Local energies of the spin-1 XXZ chain with single-ion anisotropy and a field along z

Each site n ∈ ℤ has a spin Sₙ of length 1 (ħ = 1), and

H = Σₙ [SˣₙSˣₙ₊₁ + SʸₙSʸₙ₊₁ + 0.25 SᶻₙSᶻₙ₊₁ − 0.5 (Sᶻₙ)² − Sᶻₙ].

Bound the ground-state energy per site, e, by Barta's inequality with Jastrow functions.

Bounds are rounded outwards (lower ones down, upper ones and ⟨H⟩ up), but values after ≈ are rounded to the nearest. Gaps come from the printed bounds.

Turning S₁, S₃, … by π about z leaves no positive off-diagonal element. The ground state is then nonnegative, so for any ψ > 0, e is an average of the local energy Hψ/ψ per site over configurations, and at least its minimum. For spins of length s and z component m, put ψ = φ Π √binomial(2s, s + m). A step from m to m ± 1 then contributes s ∓ m in place of a square root. In patterns, +, 0 and − are m = 1, 0 and −1.

For φ = 1 the local energy is −1.25 on the repeated pattern +, −1 on 0, 0.75 on −, −1.75 on +0, −2.75 on +−, −2.25 on ++− and −2 on +++−, and a search of all patterns finds nothing lower than −2.75.

For φ = Πₙ u^((Sᶻₙ)²), lowering Sᶻₙ and raising Sᶻₙ₊₁ multiplies φ by u^(−2Sᶻₙ + 2Sᶻₙ₊₁ + 2) (with the values before the move).

pattern | local energy | at u = 4/3
+ | −1.25 | −1.2500
0 | −u² | −1.7778
− | 0.75 | 0.7500
+0 | −1.75 | −1.7500
+− | −0.75 − 2u⁻² | −1.8750
+0+− | −1.25 − u⁻² | −1.8125

Each piece of the local energy depends on at most two consecutive spins, so a configuration is a path through overlapping words, and the lowest is a cycle. The table shows a few, including the lowest from a search of them all, the pattern +−, so e ≥ −1.875. In units of 1/72, the pieces that depend on a word's last spin and on none later add up to −90 on ++, −72 on +0, −63 on +−, −180 on 0+, −128 on 00, −36 on 0−, −207 on −+, −72 on −0, 54 on −−. With V equal to 0 on +, −45 on 0, −72 on −, adding V(word without its first spin) − V(word without its last) brings each to −135 or more.

For φ = Πₙ u^((Sᶻₙ)²) v^(SᶻₙSᶻₙ₊₁), lowering Sᶻₙ and raising Sᶻₙ₊₁ multiplies φ by u^(−2Sᶻₙ + 2Sᶻₙ₊₁ + 2) v^(−Sᶻₙ₋₁ + Sᶻₙ − Sᶻₙ₊₁ + Sᶻₙ₊₂ − 1).

pattern | local energy | at u = 6/5, v = 6/7
+ | −1.25 | −1.2500
0 | −u²v⁻¹ | −1.6800
− | 0.75 | 0.7500
+0 | −0.75 − v | −1.6071
++− | −11/12 − (4/3)u⁻²v | −1.7103
+00 | −7/6 − (1/3)u²v⁻¹ | −1.7267
+000 | −0.875 − 0.25(u²v⁻² + u²) | −1.7250
+00+− | −0.6 − 0.8u⁻²v² − 0.4v − 0.2u²v⁻¹ | −1.6870

With words of four spins, the search finds no cycle below the pattern +00, so e ≥ −259/150 ≈ −1.7267.

For φ = Πₙ u^((Sᶻₙ)²) v^(SᶻₙSᶻₙ₊₁) w^(SᶻₙSᶻₙ₊₂), lowering Sᶻₙ and raising Sᶻₙ₊₁ multiplies φ by u^(−2Sᶻₙ + 2Sᶻₙ₊₁ + 2) v^(−Sᶻₙ₋₁ + Sᶻₙ − Sᶻₙ₊₁ + Sᶻₙ₊₂ − 1) w^(−Sᶻₙ₋₂ + Sᶻₙ₋₁ − Sᶻₙ₊₂ + Sᶻₙ₊₃).

pattern | local energy | at u = 25/22, v = 4/5, w = 24/25
+ | −1.25 | −1.2500
0 | −u²v⁻¹ | −1.6142
− | 0.75 | 0.7500
+0 | −0.75 − vw⁻² | −1.6181
+− | −0.75 − 2u⁻²v³w⁻⁴ | −1.6836
++− | −11/12 − (4/3)u⁻²vw² | −1.6779
+000 | −0.875 − 0.25(u²v⁻²w² + u²w⁻²) | −1.6902
++000 | −0.55 − 0.4v⁻¹w − 0.2(u²v⁻²w + u²w⁻¹) | −1.6864

With words of six spins, the search finds no cycle below the pattern +000, so e ≥ −1.6902.

A matrix-product state of bond dimension 32 gives e ≤ −1.610. Each row below optimizes one factor for every product of z components of its type, but for the conserved total, whose factor affects only ⟨H⟩ and is tuned for that. The factors printed above were simplified, so a row of the same type can do better. A gap is the distance to −1.610 as a fraction of that bound's depth below the infinite-temperature energy of −1/3.

products | factors | e ≥ | gap | some lowest patterns | ⟨H⟩ in ψ | time without ⟨H⟩
one site | 1 | −1.839 | 18% | 0, +− | −1.491 | 0.01 s
pairs, distance ≤ 1 | 2 | −1.720 | 8.6% | ++−, +00, +00+− | −1.539 | 0.01 s
pairs, distance ≤ 2 | 3 | −1.689 | 6.2% | ++−, +000, ++000 | −1.567 | 0.02 s
pairs, distance ≤ 3 | 4 | −1.688 | 6.1% | ++000, ++−+−, ++0000 | −1.572 | 0.06 s
pairs, distance ≤ 4 | 5 | −1.677 | 5.2% | +−, ++−, ++0000 | not computed | 0.5 s
degree ≤ 4, distance ≤ 2 | 13 | −1.651 | 3.2% | +00, ++000, +0+00 | −1.578 | 0.06 s
degree ≤ 4, distance ≤ 3 | 26 | −1.640 | 2.3% | +−−, +++0−, +++−0 | −1.587 | 0.8 s

So local energies and that state give −1.640 ≤ e ≤ −1.610. The lower bound comes from the optimized factors of the row “degree ≤ 4, distance ≤ 3”, by a separate certificate that is not printed. For comparison, locally translation-invariant density matrices on five spins give e ≥ −1.640 (0.2 s).